Building Bazley's bound for ¹Σ⁺, ³Σ⁺ and ³Π in He₃H₂⁶⁺ (line, R = 1.5 bohr)

Two electrons move in the continuum around fixed nuclei: He(1), He(2), He(3), H(1) and H(2) lie on a line in that order, with spacing R, where R = 1.5. In atomic units Ĥ = h₁ + h₂ + 1/r₁₂, with h = −∇²/2 − 2/r_He(1) − 2/r_He(2) − 2/r_He(3) − 1/r_H(1) − 1/r_H(2). Energies omit the nuclear repulsion, 1/1.5 + 2/1.5 + 2·4/1.5 + 2·2/3 + 4/3 + 2·2/4.5 + 2/6 ≈ 11.222. The point group is C∞v, of whose rotations about the z axis only multiples of 45° are used to sort the states. In each of the sectors ¹Σ⁺ (totally symmetric), ³Σ⁺ and ³Π (transforming like x), the levels are E₀ ≤ E₁ ≤ …, with each multiplet counted once. Which configurations carry the lower bound on E₀?

Bounds are rounded outwards (lower ones down, upper ones up). Gaps and percentages come from the printed numbers.

The states of h below −1.58 are counted by the eigenvalues above 1 of its Birman–Schwinger kernel. Expanding that in 1925 Sturmians, with a bound on the rest, shows that eigenvalue number 24 is at most 0.983, so there are only 23: 9×σ + 5×π + 2×δ. Gaussian orbitals |i⟩ approximate those, and 3×σ + π more, marked °, allow for correlation. Bounds on their residuals prove h ≥ Σ eᵢ|i⟩⟨i| − 1.58(1 − P), where P projects on all 28. These are the main ones used below, with their radius about the centre of charge, their mean inverse distance from each kind of centre (which shows where they sit) and their e:

orbital | √⟨r²⟩ | ⟨1/r_He(1)⟩ | ⟨1/r_He(2)⟩ | ⟨1/r_He(3)⟩ | ⟨1/r_H(1)⟩ | ⟨1/r_H(2)⟩ | e
1σ | 1.18 | 0.63 | 1.62 | 1.09 | 0.42 | 0.25 | −5.406
2σ | 1.51 | 0.80 | 0.93 | 1.46 | 0.53 | 0.28 | −4.758
3σ | 2.20 | 1.64 | 1.02 | 0.61 | 0.35 | 0.21 | −4.079
4σ | 2.37 | 0.29 | 0.43 | 0.73 | 1.26 | 0.67 | −3.183
1π | 1.7 | 0.47 | 0.74 | 0.65 | 0.39 | 0.25 | −3.052
5σ | 2.2 | 0.41 | 0.66 | 0.58 | 0.35 | 0.24 | −2.525
2π | 2.2 | 0.50 | 0.54 | 0.57 | 0.45 | 0.28 | −2.509
6σ | 3.1 | 0.36 | 0.45 | 0.54 | 0.61 | 0.90 | −2.320
3π | 2.9 | 0.42 | 0.44 | 0.44 | 0.45 | 0.34 | −2.018
8σ | 3.5 | 0.60 | 0.50 | 0.38 | 0.36 | 0.34 | −1.949
4π | 3.1 | 0.33 | 0.41 | 0.39 | 0.31 | 0.23 | −1.751
10σ° | 2.7 | 0.71 | 0.73 | 0.68 | 0.49 | 0.35 | −1.411

Without repulsion a configuration has its bare energy, the sum of its e. A state with an electron outside P is only known to lie above −5.406 − 1.58 = −6.986, a ceiling on every bound from these orbitals. Bazley's projection restores part of the repulsion: by Cauchy–Schwarz, 1/r₁₂ is at least the operator that is (Q r₁₂ Q)⁻¹ on a set Q of configurations and 0 elsewhere, so that replacement lowers every level. A bound is set either by an eigenvalue of the matrix inside Q or by something left outside. Q starts from the lowest configuration. Each later step adds the lowest one outside if that holds the bound down, and otherwise the one that gains most at that step. The first few give a certificate: with their bare energies D on a diagonal and a rounded matrix M ≥ Q r₁₂ Q, completing squares in D + M⁻¹ − x leaves as many negative ones as there are eigenvalues below x. That is done with the exact M⁻¹ and shown rounded, without terms under 0.0005, and rounding M and x can leave it a little below the table's row for the same configurations. The conclusions use each table's last row, and not these short certificates.

¹Σ⁺ has 12·13/2 (σ⊗σ) + 6·7/2 (π⊗π) + 2·3/2 (δ⊗δ) = 102 configurations. From above, 256 correlated Gaussians give −9.9177, which leaves 0.8943 to recover from bare (1σ)².

added to Q | its bare energy | bound set by | E₀ ≥ | recovered
(1σ)² | −5.406 − 5.406 = −10.812 | 1σ 2σ | −10.164 | 72.5%
1σ 2σ | −5.406 − 4.758 = −10.164 | Q's matrix | −10.051 | 85.1%
(2σ)² | −4.758 − 4.758 = −9.516 | Q's matrix | −10.026 | 87.9%
1σ 3σ | −5.406 − 4.079 = −9.485 | Q's matrix | −10.010 | 89.7%
1σ 5σ | −5.406 − 2.525 = −7.931 | Q's matrix | −10.002 | 90.6%
(3σ)² | −4.079 − 4.079 = −8.158 | Q's matrix | −9.997 | 91.1%
1σ 10σ° | −5.406 − 1.411 = −6.817 | Q's matrix | −9.993 | 91.6%
all 102 |  | Q's matrix | −9.966 | 94.6%

For the first three, with x = −10.027:

rows of M | rows of M⁻¹, to four decimals | diagonal of D + M⁻¹ − x
1.314  −0.065  −0.396 | 0.8156  0.0246  0.1770 | 0.0306
−0.065  1.239  0.127 | 0.0246  0.8137  −0.0518 | 0.6767
−0.396  0.127  1.807 | 0.1770  −0.0518  0.5958 | 1.1068

The quadratic form is about 1.107(v₃ + 0.160v₁ − 0.047v₂)² + 0.674(v₂ + 0.049v₁)² + 0.0007v₁². Outside Q nothing is below 1σ 3σ at −9.485, so E₀ ≥ −10.027, against the table's −10.026.

³Σ⁺ has 12·11/2 (σ⊗σ) + 6·5/2 (π⊗π) + 2·1/2 (δ⊗δ) = 82 configurations. From above, 256 correlated Gaussians give −9.6161, which leaves 0.5479 to recover from bare 1σ 2σ.

added to Q | its bare energy | bound set by | E₀ ≥ | recovered
1σ 2σ | −5.406 − 4.758 = −10.164 | Q's matrix | −9.672 | 89.8%
2σ 3σ | −4.758 − 4.079 = −8.837 | Q's matrix | −9.652 | 93.4%
1σ 4σ | −5.406 − 3.183 = −8.589 | Q's matrix | −9.648 | 94.2%
2σ 6σ | −4.758 − 2.320 = −7.078 | Q's matrix | −9.647 | 94.4%
2σ 10σ° | −4.758 − 1.411 = −6.169 | Q's matrix | −9.645 | 94.7%
1σ 6σ | −5.406 − 2.320 = −7.726 | Q's matrix | −9.644 | 94.9%
2σ 8σ | −4.758 − 1.949 = −6.707 | Q's matrix | −9.643 | 95.1%
all 82 |  | Q's matrix | −9.631 | 97.3%

For the first three, with x = −9.652:

rows of M | rows of M⁻¹, to four decimals | diagonal of D + M⁻¹ − x
2.04  −0.54  −0.26 | 0.5234  0.1052  0.0419 | 0.0114
−0.54  2.62  0.17 | 0.1052  0.4043  −0.0147 | 1.2193
−0.26  0.17  2.82 | 0.0419  −0.0147  0.3594 | 1.4224

The quadratic form is about 1.422(v₃ + 0.029v₁ − 0.010v₂)² + 1.219(v₂ + 0.087v₁)² + 0.0010v₁². Outside Q nothing is below 1σ 3σ at −9.485, so E₀ ≥ −9.652, against the table's −9.648.

³Π has 12·6 (σ⊗π) + 6·2 (π⊗δ) = 84 configurations. From above, 256 correlated Gaussians give −7.8759, which leaves 0.5821 to recover from bare 1σ 1π.

added to Q | its bare energy | bound set by | E₀ ≥ | recovered
1σ 1π | −5.406 − 3.052 = −8.458 | Q's matrix | −7.936 | 89.7%
2σ 2π | −4.758 − 2.509 = −7.267 | Q's matrix | −7.928 | 91.0%
1π 5σ | −3.052 − 2.525 = −5.577 | Q's matrix | −7.923 | 91.9%
1σ 3π | −5.406 − 2.018 = −7.424 | Q's matrix | −7.918 | 92.8%
1σ 4π | −5.406 − 1.751 = −7.157 | 1σ 2π | −7.915 | 93.3%
1σ 2π | −5.406 − 2.509 = −7.915 | Q's matrix | −7.913 | 93.6%
3σ 1π | −4.079 − 3.052 = −7.131 | Q's matrix | −7.911 | 94.0%
all 84 |  | Q's matrix | −7.900 | 95.9%

For the first three, with x = −7.924:

rows of M | rows of M⁻¹, to four decimals | diagonal of D + M⁻¹ − x
1.915  −0.336  −0.243 | 0.5412  0.0734  0.0484 | 0.0072
−0.336  2.514  −0.055 | 0.0734  0.4079  0.0144 | 1.0649
−0.243  −0.055  2.798 | 0.0484  0.0144  0.3619 | 2.7089

The quadratic form is about 2.709(v₃ + 0.018v₁ + 0.005v₂)² + 1.065(v₂ + 0.069v₁)² + 0.0013v₁². Outside Q nothing is below 1σ 2π at −7.915, so E₀ ≥ −7.924, against the table's −7.923.

Taking out of the full Q every configuration with an orbital of one symmetry lowers the bounds by:

orbitals | ¹Σ⁺ | ³Σ⁺ | ³Π
σ | 0.846 (to bare (1σ)²) | 0.533 (to bare 1σ 2σ) | 0.558 (to bare 1σ 1π)
π | 0.008 | 0.002 | 0.558 (to bare 1σ 1π)
δ | under 0.001 | under 0.001 | 0.003

The full bounds took 52 s. In the vector that attains each (uncertified), the slack comes from the projected repulsion and from replacing h by e. Those two parts reach from the unrounded bound up to that vector's own true energy, and so need not add up to the gap to the Gaussians' upper bound. That gap is also given relative to the ionization energy (the ion's ground energy, from a separate trial function, less this level's upper bound: −5.402 + 9.917 = 4.515 for ¹Σ⁺, −5.402 + 9.616 = 4.214 for ³Σ⁺, −5.402 + 7.875 = 2.473 for ³Π).

sector | leading weights | true − projected repulsion | ⟨h₁ + h₂⟩ − bare | gap
¹Σ⁺ | (1σ)² 0.931, (2σ)² 0.034, 1σ 3σ 0.026 | 0.8037 − 0.7523 = 0.0514 | 0.0082 | 0.0483 (1.1%)
³Σ⁺ | 1σ 2σ 0.983, 2σ 3σ 0.010, 1σ 3σ 0.0037 | 0.5198 − 0.5114 = 0.0084 | 0.0076 | 0.0149 (0.35%)
³Π | 1σ 1π 0.982, 1σ 3π 0.0056, 2σ 2π 0.0054 | 0.5623 − 0.5375 = 0.0248 | 0.0047 | 0.0241 (0.97%)